Squares of differential operators for a quartic dispersion

(a) On the line, with p = −i d/dx, let H = p⁴ + px²p + (1/2)p² + 4x⁴. Enclose E₀, the infimum of ⟨H⟩.
(b) As in (a), with H = p⁴ + 2px²p + (1/2)p² + 4x⁴.
(c) As in (a), with H = p⁴ + 4px²p + (1/2)p² + 4x⁴.

Bounds are rounded outwards (lower ones down, upper ones up). Gaps and percentages come from the rounded numbers as printed.

(a) H is real, so take ψ real. Products are reduced by parts: ∫fψψ′ = −½∫f′ψ², ∫fψ′ψ″ = −½∫f′ψ′² and ∫fψψ″ = ∫(½f″ψ² − fψ′²).

The squares
  ‖ψ″ − (1/2)x²ψ + ψ‖² = ⟨p⁴ + px²p − 2p² + (1/4)x⁴ − x²⟩
  (15/4)‖x²ψ − (26/75)ψ‖² = ⟨(15/4)x⁴ − (13/5)x² + 169/375⟩
  (5/2)‖ψ′ + (6/5)xψ‖² = ⟨(5/2)p² + (18/5)x² − 3⟩
add up to ⟨H − 956/375⟩, so E₀ ≥ 956/375 > 2.549.

Mixing xψ′ into the squares does better:
  ‖ψ″ + 2x²ψ + (67/30)xψ′ + (16/15)ψ‖² = ⟨p⁴ + (889/900)px²p − (131/30)p² + 4x⁴ − (137/15)x² + 124/45⟩
  (11/900)‖xψ′ + (16/11)ψ‖² = ⟨(11/900)px²p + 4/495⟩
  (73/15)‖ψ′ + (100/73)xψ‖² = ⟨(73/15)p² + (2000/219)x² − 20/3⟩
  (1/1095)‖xψ‖² = ⟨(1/1095)x²⟩
These add up to ⟨H − 644/165⟩, so E₀ ≥ 644/165 > 3.903.

The state e^(−3x²/4) has ⟨p⁴⟩ = 27/16, ⟨px²p⟩ = 3/4, ⟨p²⟩ = 3/4 and ⟨x⁴⟩ = 1/3, so E₀ ≤ 27/16 + 3/4 + 3/8 + 4/3 = 199/48 < 4.146.

The state (1 + x²/2)e^(−x²) has ⟨p⁴⟩ = 105/83, ⟨px²p⟩ = 273/332, ⟨p²⟩ = 55/83 and ⟨x⁴⟩ = 537/1328, so E₀ ≤ 105/83 + 273/332 + 55/166 + 537/332 = 335/83 < 4.037.

So 3.903 ≤ E₀ ≤ 4.037, a gap of 3.8% of the height above the least value of H's Weyl symbol (3.49). Numerically (uncertified) E₀ ≈ 3.9949. On the same scale the lower bounds 2.549 and 3.903 miss it by 41% and 2.6%, and the upper bounds 4.146 and 4.037 by 4.3% and 1.2%.

(b) The squares
  ‖ψ″ − x²ψ + ψ‖² = ⟨p⁴ + 2px²p − 2p² + x⁴ − 2x² − 1⟩
  3‖x²ψ − (1/2)ψ‖² = ⟨3x⁴ − 3x² + 3/4⟩
  (5/2)‖ψ′ + (7/5)xψ‖² = ⟨(5/2)p² + (49/10)x² − 7/2⟩
  (1/10)‖xψ‖² = ⟨(1/10)x²⟩
add up to ⟨H − 15/4⟩, so E₀ ≥ 15/4 = 3.75.

Mixing xψ′ into the squares does better:
  ‖ψ″ + 2x²ψ + (61/25)xψ′ + (6/5)ψ‖² = ⟨p⁴ + (1221/625)px²p − (121/25)p² + 4x⁴ − (246/25)x² + 314/125⟩
  (29/625)‖xψ′ − (5/29)ψ‖² = ⟨(29/625)px²p + 34/3625⟩
  (267/50)‖ψ′ + (362/267)xψ‖² = ⟨(267/50)p² + (65522/6675)x² − 181/25⟩
  (32/1335)‖xψ‖² = ⟨(32/1335)x²⟩
These add up to ⟨H − 3421/725⟩, so E₀ ≥ 3421/725 > 4.718.

The state e^(−3x²/4) has ⟨p⁴⟩ = 27/16, ⟨px²p⟩ = 3/4, ⟨p²⟩ = 3/4 and ⟨x⁴⟩ = 1/3, so E₀ ≤ 27/16 + 3/2 + 3/8 + 4/3 = 235/48 < 4.896.

The state (1 + x²/4)e^(−7x²/8) has ⟨p⁴⟩ = 19257/14528, ⟨px²p⟩ = 705/908, ⟨p²⟩ = 1225/1816 and ⟨x⁴⟩ = 636/1589, so E₀ ≤ 19257/14528 + 705/454 + 1225/3632 + 2544/1589 < 4.817.

So 4.718 ≤ E₀ ≤ 4.817, a gap of 2.6% of the height above the least value of H's Weyl symbol (3.81). Numerically (uncertified) E₀ ≈ 4.8060. On the same scale the lower bounds 3.750 and 4.718 miss it by 28% and 2.3%, and the upper bounds 4.896 and 4.817 by 2.4% and 0.29%.

(c) The squares
  ‖ψ″ − 2x²ψ + (3/2)ψ‖² = ⟨p⁴ + 4px²p − 3p² + 4x⁴ − 6x² − 7/4⟩
  (7/2)‖ψ′ + (9/7)xψ‖² = ⟨(7/2)p² + (81/14)x² − 9/2⟩
  (3/14)‖xψ‖² = ⟨(3/14)x²⟩
add up to ⟨H − 25/4⟩, so E₀ ≥ 25/4 = 6.25.

The state e^(−2x²/3) has ⟨p⁴⟩ = 4/3, ⟨px²p⟩ = 3/4, ⟨p²⟩ = 2/3 and ⟨x⁴⟩ = 27/64, so E₀ ≤ 4/3 + 3 + 1/3 + 27/16 = 305/48 < 6.3542.

So 6.2500 ≤ E₀ ≤ 6.3542, a gap of 2.4% of the height above the least value of H's Weyl symbol (4.35). Numerically (uncertified) E₀ ≈ 6.34849. On the same scale the lower bound misses it by 2.3%, and the upper by 0.13%.